An expectation value from energy bounds for a linear-plus-quadratic potential in three dimensions

(a) A particle in three dimensions has H = −∇² + V with V = r² − r (ħ²/2m = 1). E₀ is its lowest energy. Enclose ⟨r⟩₀, the average in the eigenstate of energy E₀.
(b) E₀ is its lowest energy with angular momentum ℓ = 2. The rest is as in (a).
(c) E₀ is its lowest energy with angular momentum ℓ = 3. The rest is as in (a).

Bounds are rounded outwards (lower ones down, upper ones up). Gaps and percentages come from the rounded numbers as printed.

(a) The ground state has no node, so work among radial states. Here ∇²ψ = ψ″ + 2ψ′/r, with weight r².

If H + λO ≥ e, then E₀ + λ⟨O⟩₀ ≥ e. With an upper bound on E₀, each sign of λ bounds ⟨O⟩₀ from one side. Here O = r. The state ψ = e^(−a²r²/2) has ⟨rⁿ⁺²⟩/⟨rⁿ⟩ = (n + 3)/(2a²) and ⟨r⟩ = 2/(√π·a), and kinetic energy 3a²/2. So ⟨H⟩ = 3a²/2 + 3/(2a²) − 2/(√π·a), which has a minimum near a = 0.902, and a = 9/10 gives E₀ ≤ 243/200 + 50/27 − 20/(9√π) < 1.8131. That decimal is used below.

For real W(r), integrating ‖ψ′ + Wψ‖² by parts gives H = A†A + U, with A = d/dr + W and U = V + div W − W², where div W = W′ + 2W/r (it is enough to treat ψ that vanish near r = 0). As A†A ≥ 0, H ≥ inf U, and a number lies under U if the difference can be written with no negative term.

With λ = 1/2, V becomes r² − r/2. For W = 9r/10,
  div W = 27/10 and W² = 81r²/100
  U = 19r²/100 − r/2 + 27/10
  U − 901/380 = 19r²/100 − r/2 + 25/76 = (19/100)(r − 25/19)² ≥ 0
so H + (1/2)O ≥ 901/380 > 2.371. Hence ⟨O⟩₀ ≥ (901/380 − 1.8131)/(1/2) > 1.115.

With λ = −1/2, V becomes r² − 3r/2. For W = 7r/8 − 5/16 + 3/(32r),
  div W = 21/8 − 5/(8r) + 3/(32r²) and W² = 49r²/64 − 35r/64 + 67/256 − 15/(256r) + 9/(1024r²)
  U = 15r²/64 − 61r/64 + 605/256 − 145/(256r) + 87/(1024r²)
  r²(U − 223/200) = 15r⁴/64 − 61r³/64 + 7989r²/6400 − 145r/256 + 87/1024 = (15/64)(r² − 61r/30 + 7/12)² + (1/192)(r − 1)² + r²/1600 ≥ 0
so H − (1/2)O ≥ 223/200 = 1.115. Hence ⟨O⟩₀ ≤ (223/200 − 1.8131)/(−1/2) = 6981/5000 < 1.397.

So 1.115 ≤ ⟨r⟩₀ ≤ 1.397, a gap of 54% of the observable's standard deviation (0.518). Numerically (uncertified) ⟨r⟩₀ ≈ 1.2570. On the same scale the lower bound misses it by 27%, and the upper by 27%.

(b) Writing ψ = r²Yf(r), with Y a spherical harmonic, makes f a radial function in 7 dimensions, with ∇²f = f″ + 6f′/r and weight r⁶.

The state f = e^(−a²r²/2) has ⟨rⁿ⁺²⟩/⟨rⁿ⟩ = (n + 7)/(2a²) and ⟨r⟩ = 16/(5√π·a), and kinetic energy 7a²/2. So ⟨H⟩ = 7a²/2 + 7/(2a²) − 16/(5√π·a), which has a minimum near a = 0.933, and a = 15/16 gives E₀ ≤ 1575/512 + 896/225 − 256/(75√π) < 5.133. That decimal is used below.

For real W(r), integrating ‖f′ + Wf‖² by parts gives H = A†A + U, with A = d/dr + W and U = V + div W − W², where div W = W′ + 6W/r (it is enough to treat f that vanish near r = 0).

With λ = 1/2, V becomes r² − r/2. For W = 15r/16,
  div W = 105/16 and W² = 225r²/256
  U = 31r²/256 − r/2 + 105/16
  U − 2999/496 = 31r²/256 − r/2 + 16/31 = (31/256)(r − 64/31)² ≥ 0
so H + (1/2)O ≥ 2999/496 > 6.046. Hence ⟨O⟩₀ ≥ (2999/496 − 5.133)/(1/2) = 56629/31000 > 1.826.

With λ = −1/2, V becomes r² − 3r/2. For W = 4r/5,
  div W = 28/5 and W² = 16r²/25
  U = 9r²/25 − 3r/2 + 28/5
  U − 323/80 = 9r²/25 − 3r/2 + 25/16 = (9/25)(r − 25/12)² ≥ 0
so H − (1/2)O ≥ 323/80 > 4.037. Hence ⟨O⟩₀ ≤ (323/80 − 5.133)/(−1/2) = 2191/1000 = 2.191.

So 1.826 ≤ ⟨r⟩₀ ≤ 2.191, a gap of 71% of the observable's standard deviation (0.517). Numerically (uncertified) ⟨r⟩₀ ≈ 1.9367. On the same scale the lower bound misses it by 21%, and the upper by 49%.

(c) Writing ψ = r³Yf(r), with Y a spherical harmonic, makes f a radial function in 9 dimensions, with ∇²f = f″ + 8f′/r and weight r⁸.

The state f = e^(−a²r²/2) has ⟨rⁿ⁺²⟩/⟨rⁿ⟩ = (n + 9)/(2a²) and ⟨r⟩ = 128/(35√π·a), and kinetic energy 9a²/2. So ⟨H⟩ = 9a²/2 + 9/(2a²) − 128/(35√π·a), which has a minimum near a = 0.941, and a = 15/16 gives E₀ ≤ 2025/512 + 128/25 − 2048/(525√π) < 6.875. That decimal is used below.

For real W(r), integrating ‖f′ + Wf‖² by parts gives H = A†A + U, with A = d/dr + W and U = V + div W − W², where div W = W′ + 8W/r (it is enough to treat f that vanish near r = 0).

With λ = 1, V becomes r². For W = r,
  div W = 9 and W² = r²
  U = 9
so H + O ≥ 9. Hence ⟨O⟩₀ ≥ (9 − 6.875) = 17/8 = 2.125.

With λ = −1, V becomes r² − 2r. For W = 3r/4,
  div W = 27/4 and W² = 9r²/16
  U = 7r²/16 − 2r + 27/4
  U − 125/28 = 7r²/16 − 2r + 16/7 = (7/16)(r − 16/7)² ≥ 0
so H − O ≥ 125/28 > 4.464. Hence ⟨O⟩₀ ≤ (125/28 − 6.875)/(−1) = 135/56 < 2.411.

So 2.125 ≤ ⟨r⟩₀ ≤ 2.411, a gap of 55% of the observable's standard deviation (0.516). Numerically (uncertified) ⟨r⟩₀ ≈ 2.1946. On the same scale the lower bound misses it by 13%, and the upper by 42%.